Delsarte–Yudin bounds for 15 particles on the sphere S² with the flat-topped repulsion exp(−(r/0.8)⁴)

N = 15 classical particles lie on the unit sphere in ℝ³, and r is the chord between two. The energy E sums exp(−(r/0.8)⁴) over all 105 pairs, and E₀ is its minimum. Particles may coincide.

Bounds are rounded outwards (lower ones down, upper ones up). Gaps and the slack on the trial come from the printed bounds.

Write exp(−(r/0.8)⁴) as f(t), with t = x·y = 1 − r²/2. The zonal polynomials of S² are P₁ = t, P₂ = (3t² − 1)/2, P₃ = (5t³ − 3t)/2, P₄ = (35t⁴ − 30t² + 3)/8, P₅ = (63t⁵ − 70t³ + 15t)/8, … By the addition theorem, each structure factor S_k = 1 + (2/15) Σ_pairs P_k(t) is a sum of squares. For h = Σ c_k P_k,
E = 112.5 c₀ − 7.5 h(1) + Σ_pairs (f − h) + 7.5 Σ_(k≥1) c_k S_k,
so E₀ ≥ 112.5 c₀ − 7.5 h(1) if h ≤ f and c₁, c₂, … ≥ 0. Numerically f = 0.142 + 0.349 P₁ + 0.379 P₂ + 0.253 P₃ + 0.0733 P₄ − 0.0536 P₅ − 0.0891 P₆ − 0.0603 P₇ + … The negative P₅ term rules out h = f.

Linear programs find h, and interval arithmetic proves h ≤ f. The dual optimum (uncertified) gives a particle w partners at each contact point t, and its first negative S_k shows the least degree worth trying next.
degree | t (w) with w ≥ 0.01 | f(t) | lower bound | next S_k ≤ −0.002 (k ≤ 30) | seconds
1 | −0.071 (14) | 1×10⁻⁵ | 0.001 | S₂ = −5.9 | 0.02
2 | −1 (3.4), 0.231 (10.6) | <10⁻¹², 0.003 | 0.24 | S₃ = −5.8 | 0.03
3 | −0.621 (6.7), 0.439 (7.3) | 7×10⁻¹², 0.046 | 2.52 | S₄ = −3.2 | 0.02
4 | −1 (1.3), −0.443 (6.3), 0.451 (6.2), 1 (0.24) | <10⁻¹², 1×10⁻⁹, 0.053, 1 | 4.245 | S₅ = −0.13 | 0.04
5 | −1 (1.3), −0.447 (6.3), 0.447 (6.3), 1 (0.25) | <10⁻¹², 1×10⁻⁹, 0.05, 1 | 4.246 | – | 0.04

The best of 300 descents puts the particles on 12 sites, to within r = 0.02: 3 sites holding 2 and 9 sites holding 1. Between sites t runs from −0.996 to 0.494. Its S_k start 0.18, 0.062, 0.030, 0.26, 0.79, 6.1, 0.035. Its verified energy gives 4.246 ≤ E₀ ≤ 5.150. Relative to the upper bound, the gap is 100% at degree 1, 95% at 2, 51% at 3, 18% at 4 and 18% at 5.

A short certificate is exactly
h = 0.1039 + 0.278 P₁ + 0.315 P₂ + 0.222 P₃ + 0.081 P₄,
with h ≤ f proved on 13 subintervals. It has h(1) = 0.9999 against f(1) = 1, so E₀ ≥ 4.189. Its slack on the trial is 0.961. From unrounded values, the S_k supply 75.7% of that, including S₁ (39.1%), S₂ (15.3%), S₃ (5.1%) and S₄ (16.2%). The table shares out the rest, assigning the trial's pairs to the nearest local minimum of f − h.
t | P₁, P₂, P₃, P₄ | f | h | pairs | share of slack
−1 | −1, 1, −1, 1 | <10⁻¹² | −0.0001 | 9 | 1.0%
−0.446 | −0.446, −0.202, 0.447, −0.198 | 1×10⁻⁹ | −0.0003 | 45 | 4.9%
0.451 | 0.451, −0.195, −0.447, −0.207 | 0.0527 | 0.0519 | 48 | 18.4%
1 | 1, 1, 1, 1 | 1.0000 | 0.9999 | 3 | under 0.1%

The same h gives E₀ ≥ 0.05195N² − 0.49995N for every N.
N | lower | trial's sites × occupancy | upper
13 | 2.280 | 1×2 + 11×1 | 2.719
14 | 3.182 | 2×2 + 10×1 | 3.932
15 | 4.189 | 3×2 + 9×1 | 5.150
16 | 5.30 | 4×2 + 8×1 | 6.41
17 | 6.51 | 5×2 + 7×1 | 7.71

Must particles come close? If all pairs have r ≥ r₀, h ≤ f is only needed there, and degree 30 gives E ≥ 4.655 for r₀ = 0.3, E ≥ 4.891 for r₀ = 0.4 and E ≥ 5.152 for r₀ = 0.5. The last exceeds the upper bound, so every ground state has a pair with r < 0.5.